Random springs in a harmonic two-leg ladder: the zero-point energy

Atoms of mass 1 on the infinite two-leg ladder have one displacement x each. A site has 2 leg bonds and 1 rung bond. A bond costs ½K(x_i − x_j)², with K = 1 (leg) and 1 (rung). Independently, with probability 1/4, each leg bond has its stiffness multiplied by 4.
Bound the quantum ground-state energy per atom, e, with ħ = 1.

Bounds and ranges, including those in percent, are rounded outwards (lower ends down, upper ends up). Gaps and other percentages come from the printed bounds.

Let ξ = 1 or 4 be the factor on a leg bond's stiffness, so that ξ_k = ⟨ξᵏ⟩ = 7/4, 19/4, 67/4, 259/4. With D the force-constant matrix in mass-weighted coordinates, e = ½ tr √D per atom. This is 0.80995 to 0.81000 if every ξ = 1, and 1.38862 to 1.38868 if every ξ = 4. It is jointly concave in the ξ's and, as a trace norm, jointly convex in their square roots. By Jensen's inequality, the uniform crystal with ξ = 7/4 gives e ≤ 0.9909, and that with ξ = 25/16 = ⟨√ξ⟩² gives e ≥ 0.9492. Raising one ξ lowers D^(−1/2), and with it the slope of e in any other, so e is also concave in the probability. Two pure domains thus give e ≥ 3/4 × 0.80995 + 1/4 × 1.38862 ≥ 0.9546.

At most μ₀ = 1 mode per atom can have ω > 0. The moments μ_k = tr Dᵏ per atom are sums over closed walks on the springs. Staying on one has the weight K(1/m_i + 1/m_j), and stepping to another at the same atom ±K/m. Using one leg bond j times brings a factor ξ_j:
μ₁ = 1 + 2ξ₁ = 9/2
μ₂ = 2 + 4ξ₁ + 4ξ₂ + 2ξ₁² = 273/8
μ₃ = 4 + 12ξ₁ + 12ξ₂ + 6ξ₁² + 8ξ₃ + 12ξ₁ξ₂ = 2673/8
μ₄ = 8 + 32ξ₁ + 40ξ₂ + 32ξ₁² + 32ξ₃ + 48ξ₁ξ₂ + 16ξ₄ + 32ξ₁ξ₃ + 18ξ₂² + 4ξ₁²ξ₂ = 59605/16

Now 2e sums ω over the modes, and μ_k sums ω²ᵏ. By Hölder's inequality, e ≤ ½√(μ₀μ₁) ≤ 1.0607 and e ≥ ½√(μ₁³/μ₂) ≥ 0.8170. Polynomials that are nonnegative for ω ≥ 0 and have no odd power beyond ω, summed over the modes, do better:
(ω − 1.5)²(ω − 3.5)²(ω² + 10ω + 30.25) = ω⁶ − 34.25ω⁴ + 576.4375ω² − 1312.5ω + 833.765625 ≥ 0, so 2625e ≤ 833.765625μ₀ + 576.4375μ₁ − 34.25μ₂ + μ₃, or e ≤ 0.9879.
ω(ω − 2)²(ω − 4)²(11ω³ + 132ω² + 556ω + 864) = 11ω⁸ − 456ω⁶ + 6576ω⁴ − 47360ω² + 55296ω ≥ 0, so 110592e ≥ 47360μ₁ − 6576μ₂ + 456μ₃ − 11μ₄, or e ≥ 0.9050.

Such polynomials with n double roots need the moments up to μ_2n, and the best roots are Gauss nodes. The moments are exact, from an expansion in the fluctuations of ξ with the listed number of terms.
n | μ_2n/μ_(2n−1) | terms | e ≥ | e ≤ | gap/upper bound | seconds from n − 1 to n
2 | 11.1 | 35 | 0.921 | 0.987 | 6.7% | 0.001
3 | 12.5 | 123 | 0.941 | 0.975 | 3.5% | 0.002
4 | 13.3 | 398 | 0.9493 | 0.9681 | 1.9% | 0.003
5 | 13.8 | 1211 | 0.9524 | 0.9656 | 1.4% | 0.006
6 | 14.2 | 3532 | 0.9550 | 0.9639 | 0.92% | 0.01
8 | 14.7 | 27626 | 0.9573 | 0.9626 | 0.55% | 0.1
10 | 15.0 | 202582 | 0.9584 | 0.9619 | 0.36% | 0.7
12 | 15.3 | 1430284 | 0.95912 | 0.96147 | 0.24% | 7
13 | 15.3 | 3763240 | 0.95933 | 0.96136 | 0.21% | 20
In all, 0.95933 ≤ e ≤ 0.96136.

The random mixture lies 0.4% to 0.8% above two pure domains. At other probabilities, with n = 12:
probability | μ₁ | μ₂ | e ≥ | e ≤ | excess over domains
0.1 | 3.6 | 20.58 | 0.86916 | 0.87150 | 0.1% to 0.5%
0.5 | 6 | 58.5 | 1.10616 | 1.10835 | 0.6% to 0.9%
0.75 | 7.5 | 85.125 | 1.24918 | 1.25109 | 0.4% to 0.6%
0.9 | 8.4 | 102.18 | 1.33285 | 1.33455 | 0.1% to 0.3%